Order of two Bloch levels at T in an orthorhombic lattice with space group Pnma

A particle in the infinite continuum has H = −∇² + V, with

V = −2 C₁ + 2.5 C₂ − 1.5 C₃
C₁ = cos x cos z
C₂ = sin x sin y cos z
C₃ = sin 2x sin z

The coordinates are the phases bᵢ·r of the cell's reciprocal basis, so ∇² = ∂x² + 1.5∂y² + 2∂z², with energies in units of ħ²b₁²/2m. Reciprocal vectors G = (h, j, l) have integer entries, and |G|² = h² + 1.5j² + 2l².

At Bloch vector k = (0, 1/2, 1/2), sector A is even under (x, y, z) → (−x, −y, −z), and odd under (−x + π, y + π, z + π). Sector B is odd under (−x + π, y + π, z + π) and (−x, −y, −z). Bound their lowest levels, E_A and E_B, and Δ = E_B − E_A.

Bounds are rounded outwards (lower ones down, upper ones up). Percentages and bounds on Δ come from the printed numbers.

Term by term V ≥ −(2×1 + 2.5×1 + 1.5×1) = −6, and subdividing the cell proves V ≥ v = −3.53.

Sector A has symmetrized waves of kinetic energy 0.875, 1.875, 1.875, …, of which 16 are needed.

function | kinetic energy t | mean square
f₁ = cos(y/2 + z/2) | 0.875 | 1/2
f₂ = sin x sin(y/2 + z/2) | 1.875 | 1/4
f₃ = cos x cos(y/2 − z/2) | 1.875 | 1/4
f₄ = cos 2x cos(y/2 + z/2) | 4.875 | 1/4
f₅ = sin 2x sin(y/2 − z/2) | 4.875 | 1/4
f₆ = sin x sin(3y/2 − z/2) | 4.875 | 1/4
f₇ = cos(y/2 − 3z/2) | 4.875 | 1/2
f₈ = cos x cos(y/2 + 3z/2) | 5.875 | 1/4
f₉ = sin x sin(y/2 − 3z/2) | 5.875 | 1/4
f₁₀ = sin 2x sin(3y/2 + z/2) | 7.875 | 1/4
f₁₁ = sin 2x sin(y/2 + 3z/2) | 8.875 | 1/4
f₁₂ = cos 2x cos(y/2 − 3z/2) | 8.875 | 1/4
f₁₃ = sin x sin(3y/2 + 3z/2) | 8.875 | 1/4
f₁₄ = sin 3x sin(y/2 + z/2) | 9.875 | 1/4
f₁₅ = sin 2x sin(3y/2 − 3z/2) | 11.875 | 1/4
f₁₆ = sin 3x sin(y/2 − 3z/2) | 13.875 | 1/4

C₁f₁ = (1/2) f₃ + (1/2) f₈
C₂f₁ = (1/4) f₂ + (1/4) f₆ + (1/4) f₉ + (1/4) f₁₃
C₃f₁ = −(1/2) f₅ + (1/2) f₁₁
Vf₁ = 0.625 f₂ − f₃ + 0.75 f₅ + 0.625 f₆ − f₈ + 0.625 f₉ − 0.75 f₁₁ + 0.625 f₁₃
C₁f₃ = (1/4) f₁ + (1/4) f₄ + (1/4) f₇ + (1/4) f₁₂
C₂f₃ = (1/8) f₅ + (1/8) f₁₀ + (1/8) f₁₁ + (1/8) f₁₅
C₃f₃ = (1/4) f₂ − (1/4) f₉ + (1/4) f₁₄ − (1/4) f₁₆
Vf₃ = −0.5 f₁ − 0.375 f₂ − 0.5 f₄ + 0.3125 f₅ − 0.5 f₇ + 0.375 f₉ + 0.3125 f₁₀ + 0.3125 f₁₁ − 0.5 f₁₂ − 0.375 f₁₄ + 0.3125 f₁₅ + 0.375 f₁₆

So f₁ has energy θ = 0.875, and squared couplings (after normalization) w₂ = 0.625²/2 = 0.1953125, w₃ = 1²/2 = 0.5, w₅ = 0.75²/2 = 0.28125, w₆ = 0.625²/2 = 0.1953125, w₈ = 1²/2 = 0.5, w₉ = 0.625²/2 = 0.1953125, w₁₁ = 0.75²/2 = 0.28125 and w₁₃ = 0.625²/2 = 0.1953125. Orthogonal to f₁ and f₃, H ≥ t + v ≥ 1.875 − 3.53 = −1.655. So E = −1.76 is a lower bound if the Schur complement of H − E on f₁ and f₃ is nonnegative. Each other function lowers that by at most the product of its couplings over t + v − E, which leaves 1/2 × [[a, b], [b, c]], with
a = 2.635 − 0.1953125/0.105 − 0.4765625/3.105 − 0.6953125/4.105 − 0.4765625/7.105 ≥ 0.384
c = 1.8175 − 0.0703125/0.105 − (217/512)/3.105 − 0.0703125/4.105 − (25/512)/6.105 − (89/512)/7.105 − 0.0703125/8.105 − (25/512)/10.105 − 0.0703125/12.105 ≥ 0.942
|b| = |−0.5 + 0.1171875/0.105 − 0.1171875/3.105 − 0.1171875/4.105 + 0.1171875/7.105| ≤ 0.567
As a > 0 and ac ≥ b², E_A ≥ −1.76. From above, f₁ + u f₃ has energy (0.875 − u + 0.9375 u²)/(1 + 0.5 u²), and u = 0.73 gives E_A ≤ 0.51.

Sector B starts at t = 0.875, 1.875, 1.875, …, of which 16 are needed.

function | t | mean square
g₁ = sin(y/2 + z/2) | 0.875 | 1/2
g₂ = sin x cos(y/2 + z/2) | 1.875 | 1/4
g₃ = cos x sin(y/2 − z/2) | 1.875 | 1/4
g₄ = cos 2x sin(y/2 + z/2) | 4.875 | 1/4
g₅ = sin 2x cos(y/2 − z/2) | 4.875 | 1/4
g₆ = sin x cos(3y/2 − z/2) | 4.875 | 1/4
g₇ = sin(y/2 − 3z/2) | 4.875 | 1/2
g₈ = cos x sin(y/2 + 3z/2) | 5.875 | 1/4
g₉ = sin x cos(y/2 − 3z/2) | 5.875 | 1/4
g₁₀ = sin 2x cos(3y/2 + z/2) | 7.875 | 1/4
g₁₁ = sin 2x cos(y/2 + 3z/2) | 8.875 | 1/4
g₁₂ = cos 2x sin(y/2 − 3z/2) | 8.875 | 1/4
g₁₃ = sin x cos(3y/2 + 3z/2) | 8.875 | 1/4
g₁₄ = sin 3x cos(y/2 + z/2) | 9.875 | 1/4
g₁₅ = sin 2x cos(3y/2 − 3z/2) | 11.875 | 1/4
g₁₆ = sin 3x cos(y/2 − 3z/2) | 13.875 | 1/4

C₁g₁ = (1/2) g₃ + (1/2) g₈
C₂g₁ = (1/4) g₂ − (1/4) g₆ + (1/4) g₉ − (1/4) g₁₃
C₃g₁ = (1/2) g₅ − (1/2) g₁₁
Vg₁ = 0.625 g₂ − g₃ − 0.75 g₅ − 0.625 g₆ − g₈ + 0.625 g₉ + 0.75 g₁₁ − 0.625 g₁₃
C₁g₃ = (1/4) g₁ + (1/4) g₄ + (1/4) g₇ + (1/4) g₁₂
C₂g₃ = (1/8) g₅ − (1/8) g₁₀ + (1/8) g₁₁ − (1/8) g₁₅
C₃g₃ = −(1/4) g₂ + (1/4) g₉ − (1/4) g₁₄ + (1/4) g₁₆
Vg₃ = −0.5 g₁ + 0.375 g₂ − 0.5 g₄ + 0.3125 g₅ − 0.5 g₇ − 0.375 g₉ − 0.3125 g₁₀ + 0.3125 g₁₁ − 0.5 g₁₂ + 0.375 g₁₄ − 0.3125 g₁₅ − 0.375 g₁₆

Here θ = 0.875, and w₂ = 0.625²/2 = 0.1953125, w₃ = 1²/2 = 0.5, w₅ = 0.75²/2 = 0.28125, w₆ = 0.625²/2 = 0.1953125, w₈ = 1²/2 = 0.5, w₉ = 0.625²/2 = 0.1953125, w₁₁ = 0.75²/2 = 0.28125 and w₁₃ = 0.625²/2 = 0.1953125. Keeping g₁ and g₃, with E = −1.82 below 1.875 − 3.53:
a = 2.695 − 0.1953125/0.165 − 0.4765625/3.165 − 0.6953125/4.165 − 0.4765625/7.165 ≥ 1.127
c = 1.8475 − 0.0703125/0.165 − (217/512)/3.165 − 0.0703125/4.165 − (25/512)/6.165 − (89/512)/7.165 − 0.0703125/8.165 − (25/512)/10.165 − 0.0703125/12.165 ≥ 1.219
|b| = |−0.5 − 0.1171875/0.165 + 0.1171875/3.165 + 0.1171875/4.165 − 0.1171875/7.165| ≤ 1.162
As a > 0 and ac ≥ b², E_B ≥ −1.82. From above, g₁ + u g₃ has energy (0.875 − u + 0.9375 u²)/(1 + 0.5 u²), and u = 0.73 gives E_B ≤ 0.51.

So far −2.33 ≤ Δ ≤ 2.27, which leaves the order open. Now let P project on a sector's n functions of least kinetic energy, listed above or not. Ritz's upper bound ignores the rest. Schur's lower bound keeps the couplings to them, but lowers V to −3.53 among them. Aronszajn's lowers W = V + 3.53 ≥ 0 to WP(PWP)⁻¹PW, and also bounds the second level, which Temple's inequality needs.

sector | n | Ritz (upper) | Schur | Aronszajn | Temple | (upper − best lower)/splitting | time
A | 1 | 0.88 | −1.94 | −1.73 | no bound | 1.1×10⁴% | 5 ms
A | 3 | 0.47 | −0.39 | −0.22 | no bound | 2844% | 5 ms
A | 9 | 0.30 | −0.16 | −0.08 | −1.31 | 1566% | 6 ms
A | 21 | 0.099 | 0.081 | 0.082 | −0.057 | 70% | 7 ms
A | 48 | 0.0866 | 0.0855 | 0.0855 | 0.0701 | 4.5% | 12 ms
A | 115 | 0.0856773 | 0.0856702 | 0.0856704 | 0.0854710 | 0.028% | 32 ms
A | 255 | 0.08567091 | 0.08567090 | 0.08567090 | 0.08567067 | 4.1×10⁻⁵% | 0.1 s
B | 1 | 0.88 | −1.94 | −1.73 | no bound | 1.1×10⁴% | 5 ms
B | 3 | 0.31 | −0.24 | −0.16 | no bound | 1937% | 5 ms
B | 9 | 0.21 | −0.06 | −0.03 | −0.93 | 989% | 5 ms
B | 21 | 0.074 | 0.057 | 0.057 | −0.045 | 70% | 12 ms
B | 48 | 0.06209 | 0.06130 | 0.06132 | 0.05111 | 3.2% | 11 ms
B | 115 | 0.0614159 | 0.0614123 | 0.0614124 | 0.0613325 | 0.014% | 32 ms
B | 255 | 0.06141275 | 0.06141273 | 0.06141273 | 0.06141228 | 8.2×10⁻⁵% | 0.1 s

Hence −0.02425818 ≤ Δ ≤ −0.02425815, and B is lower. Among all the levels at this k (uncertified), E_A is shared by bands 3 and 4 and E_B is shared by bands 1 and 2.

First-order perturbation theory gives Δ = 0, missing the splitting. Second order gives 0.875 − 0.6953125/1 − 0.4765625/4 − 0.6953125/5 − 0.4765625/8 ≈ −0.138 for A, which is provably too low, by about 922% of |Δ|. For B it gives 0.875 − 0.6953125/1 − 0.4765625/4 − 0.6953125/5 − 0.4765625/8 ≈ −0.138, which is provably too low, by about 822% of |Δ|.

Against E_B ≈ 0.061, at n = 9 the Ritz value, 0.210, is 0.149 too high and the Schur bound, −0.056, is 0.117 too low. The omitted part of the state has mean kinetic energy 7.9 and mean potential −0.5 (uncertified), where the bound assumes −3.53. Giving every omitted function the least of their kinetic energies, 5.875, makes the Schur bound −0.241, which multiplies its error by 2.6. Using the floor −6 instead makes the Schur bound −0.704, which multiplies its error by 6.5.